Replacing the long-range repulsion in an acyclic C₁₂H₁₄ hydrocarbon by a short-range lower bound

The molecule is C₁₂H₁₄, with the SMILES C=CC=CC(=C)C=C(C=C)C=C. Its 12 carbons, numbered in that order, have one π orbital each, and the 11 bonds are 1–2–3–4–5–6, 7–8–9–10, 11–12, 5–7 and 8–11. The Hamiltonian is H = −Σ tᵢⱼhᵢⱼ + U Σ nᵢ↑nᵢ↓ + Σ Vᵢⱼ(nᵢ − 1)(nⱼ − 1), where hᵢⱼ = Σσ (c†ᵢσ cⱼσ + h.c.) hops along a bond. The hopping tᵢⱼ is 2.2 eV on 2–3, 4–5, 5–7, 8–9 and 8–11, and 2.6 eV on the other bonds, with U = 11.13 eV. The geometry is idealized as flat, with bonds of 1.4 Å and 120° angles; 1–2–3–4, 2–3–4–5, 3–4–5–7, 4–5–7–8, 5–7–8–9, 11–8–9–10 and 7–8–11–12 are trans. The last sum has each pair of atoms once. At r Å apart, Vᵢⱼ is the Mataga–Nishimoto form U/(1 + Ur/14.4) rounded to 0.01 eV, which at the shortest distances gives 5.35 eV at 1.40 Å, 3.87 eV at 2.425 Å and 3.52 eV at 2.80 Å.

E₀ is the lowest energy of this finite Pariser–Parr–Pople model with 12 π electrons. How much of the repulsion can a short-range model keep, while staying below it as an operator?

Bounds are rounded outwards (lower ones down, upper ones up), and the uniform repulsion W is rounded down. Errors come from the printed numbers.

Up to one-body terms the repulsion is ½Σᵢⱼ Vᵢⱼnᵢnⱼ, with Vᵢᵢ = U. Some of its rows are:
atom 1: 11.13, 5.35, 3.87, 2.88, 2.34, 2.27, 1.95, 1.68, 1.47, 1.43, 1.65, 1.43
atom 2: 5.35, 11.13, 5.35, 3.87, 2.88, 2.62, 2.34, 1.95, 1.68, 1.65, 1.87, 1.58
atom 3: 3.87, 5.35, 11.13, 5.35, 3.87, 3.52, 2.88, 2.34, 1.95, 1.87, 2.27, 1.87
atom 4: 2.88, 3.87, 5.35, 11.13, 5.35, 3.87, 3.87, 2.88, 2.34, 2.27, 2.62, 2.09
atom 5: 2.34, 2.88, 3.87, 5.35, 11.13, 5.35, 5.35, 3.87, 2.88, 2.62, 3.52, 2.62
atom 6: 2.27, 2.62, 3.52, 3.87, 5.35, 11.13, 3.87, 3.52, 2.62, 2.27, 3.87, 2.88

Put xᵢ = nᵢ − 1, so that Σxᵢ = 0; all eigenvalues below are on such neutral vectors. If V − W is positive semidefinite on them, dropping ½x·(V − W)x can only lower the energy. This is Onsager's argument, and it leaves the repulsion W and a one-body potential. The simpler model's ground state, tried in the full H, also gives an upper bound. A uniform on-site W can be as large as V's least eigenvalue, 4.610 eV, whose charge pattern is (0.01, −0.03, 0.11, −0.20, 0.42, −0.14, −0.43, 0.57, −0.33, 0.17, −0.30, 0.14). With W = 4.6 eV, the dropped term's mean in H's numerical ground state is spread over V's eigenvectors as follows.

eigenvalue v | ⟨x²⟩ along it | ½(v − 4.6)⟨x²⟩
4.610 | 0.5527 | 0.003
4.815 | 0.5176 | 0.056
5.158 | 0.4590 | 0.128
5.536 | 0.4885 | 0.229
5.762 | 0.4566 | 0.265
6.440 | 0.4294 | 0.395
7.347 | 0.1953 | 0.268
7.815 | 0.1567 | 0.252
10.324 | 0.0747 | 0.214
11.716 | 0.0842 | 0.300
17.894 | 0.0247 | 0.164

A small semidefinite program then chooses, for each of three ranges, a W that is positive semidefinite on neutral vectors and makes that mean nearly least, and V − W ⪰ 0 is checked exactly after rounding. The table has each entry where some W isn't 0.

atom or pair | V | W on-site | W up to one bond | W up to two bonds
1 | 11.13 | 6.55 | 7.15 | 8.69
2 | 11.13 | 4.39 | 6.24 | 8.16
3 | 11.13 | 4.51 | 5.67 | 7.32
4 | 11.13 | 5.53 | 5.60 | 6.76
5 | 11.13 | 3.32 | 6.52 | 6.26
6 | 11.13 | 6.38 | 6.90 | 6.07
7 | 11.13 | 5.26 | 5.70 | 6.89
8 | 11.13 | 4.19 | 5.66 | 7.27
9 | 11.13 | 3.92 | 6.67 | 6.07
10 | 11.13 | 6.54 | 7.80 | 7.43
11 | 11.13 | 4.19 | 5.17 | 6.39
12 | 11.13 | 6.66 | 6.83 | 7.49
1–2 | 5.35 | 0 | 1.12 | 2.77
2–3 | 5.35 | 0 | 0.61 | 2.20
3–4 | 5.35 | 0 | 0.41 | 1.33
4–5 | 5.35 | 0 | 0.90 | 1.12
5–6 | 5.35 | 0 | 1.15 | 0.58
5–7 | 5.35 | 0 | 0.89 | 1.26
7–8 | 5.35 | 0 | 0.44 | 1.40
8–9 | 5.35 | 0 | 0.75 | 1.38
8–11 | 5.35 | 0 | 0.60 | 1.67
9–10 | 5.35 | 0 | 1.58 | 1.11
11–12 | 5.35 | 0 | 0.52 | 1.31
1–3 | 3.87 | 0 | 0 | 1.13
2–4 | 3.87 | 0 | 0 | 0.55
3–5 | 3.87 | 0 | 0 | 0.17
4–6 | 3.87 | 0 | 0 | −0.17
4–7 | 3.87 | 0 | 0 | 0.43
5–8 | 3.87 | 0 | 0 | 0.27
7–9 | 3.87 | 0 | 0 | −0.08
7–11 | 3.87 | 0 | 0 | 0.33
8–10 | 3.87 | 0 | 0 | 0.45
8–12 | 3.87 | 0 | 0 | 0.83
9–11 | 3.87 | 0 | 0 | 0.10

Each interacting model's energy is certified by Barta's inequality in Lieb's cone of spin-reflection-positive states, in about 13 s. The best determinant found, which breaks spin symmetry with |n↑ − n↓| up to 0.68, gives −18.550 eV, which is 3.120 eV above the last row's upper bound. Errors are measured from that bound, as shares of this correlation energy.

W | largest eigenvalue of V − W | dropped term's mean in H's state | Σ⟨nᵢ↑nᵢ↓⟩ in the simpler model | E₀ ≥ | E₀ ≤ | lower bound's error
none (Hartree) | 17.89 | 10.184 | 3.00 | −35.690 | −17.560 | 449%
uniform on-site | 13.29 | 2.274 | 2.00 | −24.220 | −21.344 | 82%
on-site | 12.94 | 1.531 | 1.89 | −23.382 | −21.453 | 55%
up to one bond | 10.37 | 0.751 | 1.81 | −22.473 | −21.614 | 26%
up to two bonds | 7.14 | 0.396 | 1.77 | −22.088 | −21.647 | 13%
all of V | 0.00 | 0.000 | 1.72 | −21.671 | −21.670 | –

Cutting V off in the fluctuations x, while keeping the one-body potential, isn't safe. Taking U alone or U and the bonds' Vᵢⱼ as W leaves least eigenvalues of −6.52 and −8.39 eV in V − W, and gives energies of about −14.845 and −21.890 eV, the first of which is above E₀.